Counting the levels of He⁺ beside an antiproton under −0.045 at R = 20

An electron in ℝ³ has H = −½Δ − 2/r_A + 1/r_B in atomic units, with A and B fixed 20 apart. How many states, not counting spin, lie below E = −0.045?

Intervals for energies are rounded outwards (lower ends down, upper ends up). The percentage comes from the printed numbers.

The united atom, of charge 1, has n < 10/3 there, or 1 + 4 + 9 = 14 states. Separate atoms, each shifted by the other charge over R, have 1 + 4 + 9 + 16 = 30 on A under −19/200. The classical phase space holds 36.7. None of this is a proof.

With ξ = (r_A+r_B)/20, η = (r_B−r_A)/20 and axial angular momentum ±m, 2r_Ar_B(H + 0.045) splits into
X = −∂(ξ²−1)∂ + m²/(ξ²−1) + 9(ξ²−1) − 20ξ and Y = −∂(1−η²)∂ + m²/(1−η²) + 9(1−η²) − 60η.
Its positive prefactor keeps the number of negative directions, so each pair of eigenvalues with αᵢ + βⱼ < 0 is one level under −0.045, whose united-atom name has l = j+m and n = i+l+1. On Laguerre and Legendre series X and Y are diagonal plus squares. Dropping all squares gives αᵢ ≥ 6(2i+m+1) − m²/4 − 250/9 and βⱼ ≥ l(l+1) − 60. Keeping the squares among the first N and L coefficients raises these floors, and setting the other coefficients to zero gives ceilings. That brackets the number of levels at each m:
N | L | m=0 | m=1 | m=2 | m=3 | m≥4 | states | time
0 | 0 | 0–46 | 0–34 | 0–25 | 0–17 | 0–18 | 0–234 | 1 ms
2 | 3 | 3–35 | 2–23 | 2–14 | 1–8 | 0–4 | 13–133 | 10 ms
3 | 5 | 6–26 | 5–16 | 4–7 | 1–3 | 0 | 26–78 | 10 ms
4 | 7 | 10–17 | 7–10 | 4 | 1 | 0 | 34–47 | 20 ms
5 | 9 | 11–13 | 7 | 4 | 1 | 0 | 35–37 | 20 ms
6 | 12 | 12 | 7 | 4 | 1 | 0 | 36 | 30 ms

Here are the eigenvalues, each certified to a unit in its last place, and the last β with which each α has a negative sum. All of them grow with m, so the first empty m ends the list.
m = 0: α = −16.9, −7.0, 6.8, 23.4, 42.3, 63.4, …; β = −48.1, −24.9, −3.5, 15.8, 33.0, …. −16.9 pairs up to 15.8 (1sσ to 4fσ); −7.0 pairs up to −3.5 (2sσ to 4dσ); 6.8 pairs up to −24.9 (3sσ, 4pσ); 23.4 pairs up to −24.9 (4sσ, 5pσ); 42.3 pairs up to −48.1 (5sσ).
m = 1: α = −13.2, −1.0, 14.3, 32.2, 52.2, …; β = −35.9, −13.5, 6.9, 25.3, …. −13.2 pairs up to 6.9 (2pπ to 4fπ); −1.0 pairs up to −13.5 (3pπ, 4dπ); 14.3 pairs up to −35.9 (4pπ); 32.2 pairs up to −35.9 (5pπ).
m = 2: α = −9.2, 4.9, 21.7, 40.7, …; β = −23.1, −1.6, 18.1, …. −9.2 pairs up to −1.6 (3dδ, 4fδ); 4.9 pairs up to −23.1 (4dδ); 21.7 pairs up to −23.1 (5dδ).
m = 3: α = −4.9, 10.8, …; β = −9.8, 11.1, …. −4.9 pairs up to −9.8 (4fφ).
m = 4: α = −0.5, …; β = 4.2, …. No sum is negative.
That makes exactly 12 + 2×(7 + 4 + 1) = 36 states.

Compared with the united atom, 14 levels have sunk below −0.045. The last level in is 5dδ, in [−0.0470, −0.0469], and the first out is 5dπ, in [−0.0439, −0.0438]. Phase space was 1.9% too high.

At R = 10, X's last terms become 2.25(ξ²−1) − 10ξ, and Y's 2.25(1−η²) − 30η.
m = 0: α = −10.7, −5.6, 2.2, 12.2, 24.2, …; β = −22.3, −7.1, 6.4, 18.1, …. −10.7 pairs up to 6.4 (1sσ to 3dσ); −5.6 pairs up to −7.1 (2sσ, 3pσ); 2.2 pairs up to −7.1 (3sσ, 4pσ); 12.2 pairs up to −22.3 (4sσ).
m = 1: α = −9.7, −2.6, 6.5, 17.6, …; β = −14.1, 0.4, 13.2, …. −9.7 pairs up to 0.4 (2pπ, 3dπ); −2.6 pairs up to 0.4 (3pπ, 4dπ); 6.5 pairs up to −14.1 (4pπ).
m = 2: α = −8.3, 0.3, 10.6, …; β = −5.3, 8.6, …. −8.3 pairs up to −5.3 (3dδ); 0.3 pairs up to −5.3 (4dδ).
m = 3: α = −6.7, 3.1, …; β = 4.3, 18.0, …. −6.7 pairs up to 4.3 (4fφ).
m = 4: α = −4.9, …; β = 14.9, …. No sum is negative.
That makes exactly 8 + 2×(5 + 2 + 1) = 24 states. From R = 20, the list loses 4fδ, 4fπ, 4fσ, 4dσ, 5dδ, 5pπ, 5pσ and 5sσ.

At R = 40, X's last terms become 36(ξ²−1) − 40ξ, and Y's 36(1−η²) − 120η.
m = 0: α = −30.6, −9.0, 16.6, 45.5, 77.3, 111.7, …; β = −101.1, −64.1, −29.4, 2.8, 32.5, …. −30.6 pairs up to 2.8 (1sσ to 4fσ); −9.0 pairs up to 2.8 (2sσ to 5fσ); 16.6 pairs up to −29.4 (3sσ to 5dσ); 45.5 pairs up to −64.1 (4sσ, 5pσ); 77.3 pairs up to −101.1 (5sσ).
m = 1: α = −20.9, 2.8, 30.2, 60.6, 93.7, …; β = −81.9, −46.0, −12.5, 18.5, 46.8, …. −20.9 pairs up to 18.5 (2pπ to 5gπ); 2.8 pairs up to −12.5 (3pπ to 5fπ); 30.2 pairs up to −46.0 (4pπ, 5dπ); 60.6 pairs up to −81.9 (5pπ).
m = 2: α = −11.1, 14.7, 43.7, 75.6, …; β = −62.3, −27.5, 4.9, 34.6, …. −11.1 pairs up to 4.9 (3dδ to 5gδ); 14.7 pairs up to −27.5 (4dδ, 5fδ); 43.7 pairs up to −62.3 (5dδ).
m = 3: α = −1.1, 26.5, 57.1, …; β = −42.3, −8.6, 22.7, …. −1.1 pairs up to −8.6 (4fφ, 5gφ); 26.5 pairs up to −42.3 (5fφ).
m = 4: α = 9.0, 38.3, …; β = −21.9, 10.8, …. 9.0 pairs up to −21.9 (5gγ).
m = 5: α = 19.2, …; β = −0.9, …. No sum is negative.
That makes exactly 14 + 2×(10 + 6 + 3 + 1) = 54 states. From R = 20, the list gains 5gγ, 5gφ, 5gδ, 5gπ, 5fφ, 5fδ, 5fπ, 5fσ, 5dπ and 5dσ.